Charge transfer with three strictly correlated electrons on 6 sites of a square lattice

A finite lattice model has three electrons, at most one per site. The sites are A (0,0), B (1,0), C (2,0), D (4,0), E (5,0), F (5,1):

  A B C   D E
            F

The screened pair energy 100 exp(−r/5)/r is rounded to w = 82, 53, 34, 18, 17, 11, 11, 7, 7 at squared distances r² = 1, 2, 4, 9, 10, 16, 17, 25, 26. For 0 ≤ x ≤ 1 the mean occupations are ρ = A 0.2, B x, C 0.4, D 0.6, E 0.8, F 1 − x. A plan is a mixture of configurations (lists of occupied sites) with these means, and V(x) is the least mean repulsion of any plan.

The pair energies are
   B  C  D  E  F
A 82 34 11  7  7
B    82 18 11 11
C       34 18 17
D          82 53
E             82

Lower bounds. For a potential u on the sites, let c be the least of repulsion minus summed u over the 20 configurations. Averaging over a plan gives V(x) ≥ c + Σ u_i ρ_i(x), a line of slope u_B − u_F. Each u below is optimal at the stated x, and a configuration that attains c is in brackets.
1. At x = 0, u = (0, 11, 33, 133, 146, 117) has c = 100 − 279 = −179 (ADE) and Σuρ = 326.8 − 106x, so V ≥ 147.8 − 106x.
2. At x = 1, u = (29, 81, 40, 40, 29, 0) has c = 111 − 150 = −39 (ABD) and Σuρ = 69 + 81x, so V ≥ 30 + 81x.
3. Lines 1 and 2 cross at x ≈ 0.63, where u = (0, 52, 65, 65, 87, 58) has c = 59 − 152 = −93 (ACE) and Σuρ = 192.6 − 6x, so V ≥ 99.6 − 6x.
4. Lines 1 and 3 cross at x ≈ 0.48, where u = (0, 11, 24, 65, 87, 58) has c = 59 − 111 = −52 (ACE) and Σuρ = 176.2 − 47x, so V ≥ 124.2 − 47x.

Upper bounds. At both ends, and wherever the highest line changes, a plan attains it:
x = 0: 0.4 CEF + 0.4 DEF + 0.2 ADF costs 0.4·117 + 0.4·217 + 0.2·71 = 147.8.
Lines 1 and 4, x = 23.6/59 = 0.4: 0.4 CEF + 0.2 ADE + 0.2 BDE + 0.2 BDF costs 0.4·117 + 0.2·100 + 0.2·111 + 0.2·82 = 105.4.
Lines 4 and 3, x = 24.6/41 = 0.6: 0.4 BDE + 0.2 ACE + 0.2 BDF + 0.2 CEF costs 0.4·111 + 0.2·59 + 0.2·82 + 0.2·117 = 96.
Lines 3 and 2, x = 69.6/87 = 0.8: 0.4 BDE + 0.2 ACE + 0.2 BCE + 0.2 BDF costs 0.4·111 + 0.2·59 + 0.2·111 + 0.2·82 = 94.8.
x = 1: 0.4 BCE + 0.4 BDE + 0.2 ABD costs 0.4·111 + 0.4·111 + 0.2·111 = 111.
Mixing neighbouring plans attains it in between, so V is exact throughout. Its greatest sag below its end-to-end chord is 29.72, and relative to that the largest gap was 50% with 2 lines and 16% with 3.

At a kink two potentials are optimal, so their difference stops a combination of counts n from fluctuating:
x | slope | in every optimal plan
0.4 | −106 → −47 | 59n(AB) + 50n(C) − 9n(D) = 50, and also n(ABC) = 1
0.6 | −47 → −6 | n(BC) = 1
0.8 | −6 → 81 | 29n(AB) + 11n(CD) = 40
For any bias b between −6 and 81, V(x) − bx is least at x = 0.8.